A lower bound from overlapping impurity models for pentaphene in the Hubbard model

The molecule is C₂₂H₁₄, with the SMILES c1ccc2cc3c(ccc4cc5ccccc5cc43)cc2c1. Its 22 carbons, numbered in that order, have one π orbital each, and the 26 bonds are 1–2–…–19, 20–21–22, 1–22, 4–21, 6–19, 7–20, 10–19 and 12–17. The Hamiltonian is H = −t Σ hᵢⱼ + U Σ nᵢ↑nᵢ↓, where hᵢⱼ = Σσ (c†ᵢσ cⱼσ + h.c.) hops along a bond. Here t = 1 and U = 2, so energies are in units of t.

We bound E₀, the lowest energy of this finite lattice model with 22 π electrons, by writing H as small impurity models plus free electrons.

Bounds are rounded outwards (lower ones down, upper ones up). Gaps and their percentages come from the printed numbers.

The Hückel levels are ±2.515, ±2.284, ±2, ±1.597, ±1.504, ±1.289, ±1.235, ±1 (twice), ±0.521 and ±0.437, so 22 free electrons close a shell below a gap of 0.874. The best determinant found gives −19.762 and a matrix-product state of bond dimension 320 gives E₀ ≤ −21.182. The difference, 1.420, serves as the correlation energy.

Let P be the spin-summed density matrix of free electrons at a temperature τ. For τ = 0.5, the best of seven tried for single atoms, the chemical potential is 0.00 and the occupations, each rounded from its full value, are 1.99, 1.98, 1.96, 1.92, 1.91, 1.86, 1.84, 1.76 (×2), 1.48, 1.41, 0.59, 0.52, 0.24 (×2), 0.16, 0.14, 0.09, 0.08, 0.04, 0.02 and 0.01. In P, atom i is tied to just one other orbital, its bath fᵢ ∝ Σ Pᵢⱼcⱼ over j ≠ i. Since 2n↑n↓ = (n − 1)² + (n − 1), we take from H, for each atom, the two-orbital piece (nᵢ − 1)² − vΣσ(c†ᵢσfᵢσ + h.c.), with fᵢ normalized. What remains has no interaction, and the lowest energies of all the parts add up to a lower bound, although the fᵢ overlap. A piece's lowest energy is 0.5 − √(0.25 + 4v²). Below, fᵢ is row i of 100P, rounded and without its smallest entries, for the first of the equivalent atoms; v is tuned; and the slack is the piece's mean in the symmetry-averaged trial state less its bound.

atoms | fᵢ ∝ | v | energy ≥ | slack
1, 14 | 58c₂₂ + 56c₂ − 15c₄ − 7c₂₀ + 4c₆ | 0.49 | −0.6002 | 0.053
2, 15 | 58c₃ + 56c₁ − 15c₂₁ − 7c₅ + 4c₇ | 0.49 | −0.6002 | 0.054
3, 16 | 58c₂ + 51c₄ − 17c₂₂ − 7c₆ − 3c₂₀ | 0.44 | −0.5122 | 0.063
4, 17 | 52c₅ + 51c₃ + 46c₂₁ − 15c₁ − 12c₇ − 5c₁₉ + 4c₉ | 0.62 | −0.8371 | 0.054
5, 18 | 53c₆ + 52c₄ − 15c₂₀ − 8c₁₈ − 7c₂ − 5c₁₀ − 4c₈ − 3c₂₂ | 0.39 | −0.4265 | 0.082
6, 19 | 53c₅ + 46c₇ + 45c₁₉ − 13c₉ − 12c₂₁ − 7c₃ − 5c₁₇ + 4c₁ − 3c₁₁ | 0.54 | −0.6902 | 0.065
7, 10 | 52c₂₀ + 50c₈ + 46c₆ − 12c₄ − 12c₁₀ − 6c₂₂ − 5c₁₈ + 4c₂ + 3c₁₂ | 0.57 | −0.7449 | 0.063
8, 9 | 60c₉ + 50c₇ − 13c₁₉ − 8c₁₁ − 6c₂₁ − 4c₅ + 4c₁₇ | 0.41 | −0.4605 | 0.068
11, 20 | 52c₁₀ + 52c₁₂ − 15c₁₈ − 8c₈ − 7c₁₄ − 3c₆ − 3c₁₆ | 0.35 | −0.3603 | 0.091
12, 21 | 52c₁₁ + 51c₁₃ + 46c₁₇ − 15c₁₅ − 12c₁₉ − 6c₉ + 3c₇ | 0.64 | −0.8742 | 0.054
13, 22 | 58c₁₄ + 51c₁₂ − 17c₁₆ − 6c₁₀ − 3c₁₈ | 0.43 | −0.4948 | 0.065

The 22 pieces add up to at least −13.2022. H's one-body matrix less theirs has eigenvalues e = ±1.3312, ±1.0630, ±0.8276, ±0.5256, ±0.4813, ±0.2946, ±0.2460, ±0.1059, ±0.0544, ±0.0009 and ±0.0006, and the remainder is Σ e(n − 1) over those orbitals. With 22 electrons Σ e(n − 1) is at least −9.863, so E₀ ≥ −9.863 − 13.2022 = −23.0652. The 22 pieces' slacks add up to 1.424, which is 76% of the 1.8832 between this and the upper bound. The pieces take so much hopping that the gap at the Fermi level shrinks from 0.874 to almost nothing in the remainder.

With P unrounded, τ sets how far the baths reach. A piece can also be a bond with its baths (orthogonalized to it and each other), any one-body terms and tuned shares of U. Each bound is found and verified in about 0.2 s for atoms and 1.0 s for bonds, and gaps are shares of the correlation energy.

τ | neighbours' share of Σ Pᵢⱼ², i ≠ j | E₀ ≥ from 22 atoms | gap | E₀ ≥ from 26 bonds | gap
0.1 | 85% | −24.042 | 201% | −22.312 | 80%
0.2 | 87% | −23.693 | 177% | −22.161 | 69%
0.3 | 90% | −23.327 | 151% | −22.058 | 62%
0.5 | 95% | −23.025 | 130% | −21.948 | 54%
0.7 | 97% | −23.090 | 134% | −21.916 | 52%
1 | 99% | −23.373 | 154% | −22.000 | 58%
2 | 99.9% | −23.943 | 194% | −22.240 | 75%

Without baths, the bounds and gaps are −30.763 (675%) for atoms, −28.193 (494%) for bonds, −25.078 (274%) for triples and −23.047 (131%) for connected sets of four. At best, −21.916 ≤ E₀ ≤ −21.182. At other U, the best of those temperatures give:

U | best determinant | E₀ ≤ | τ | E₀ ≥ from atoms | gap | τ | E₀ ≥ from bonds | gap
0.5 | −28.012 | −28.100 | 0.2 | −28.324 | 255% | 0.1 | −28.166 | 75%
1 | −25.262 | −25.615 | 0.3 | −26.326 | 201% | 0.1 | −25.880 | 75%
4 | −11.968 | −14.535 | 1 | −17.998 | 135% | 1 | −15.810 | 50%
8 | −6.357 | −8.165 | 2 | −11.713 | 196% | 2 | −9.334 | 65%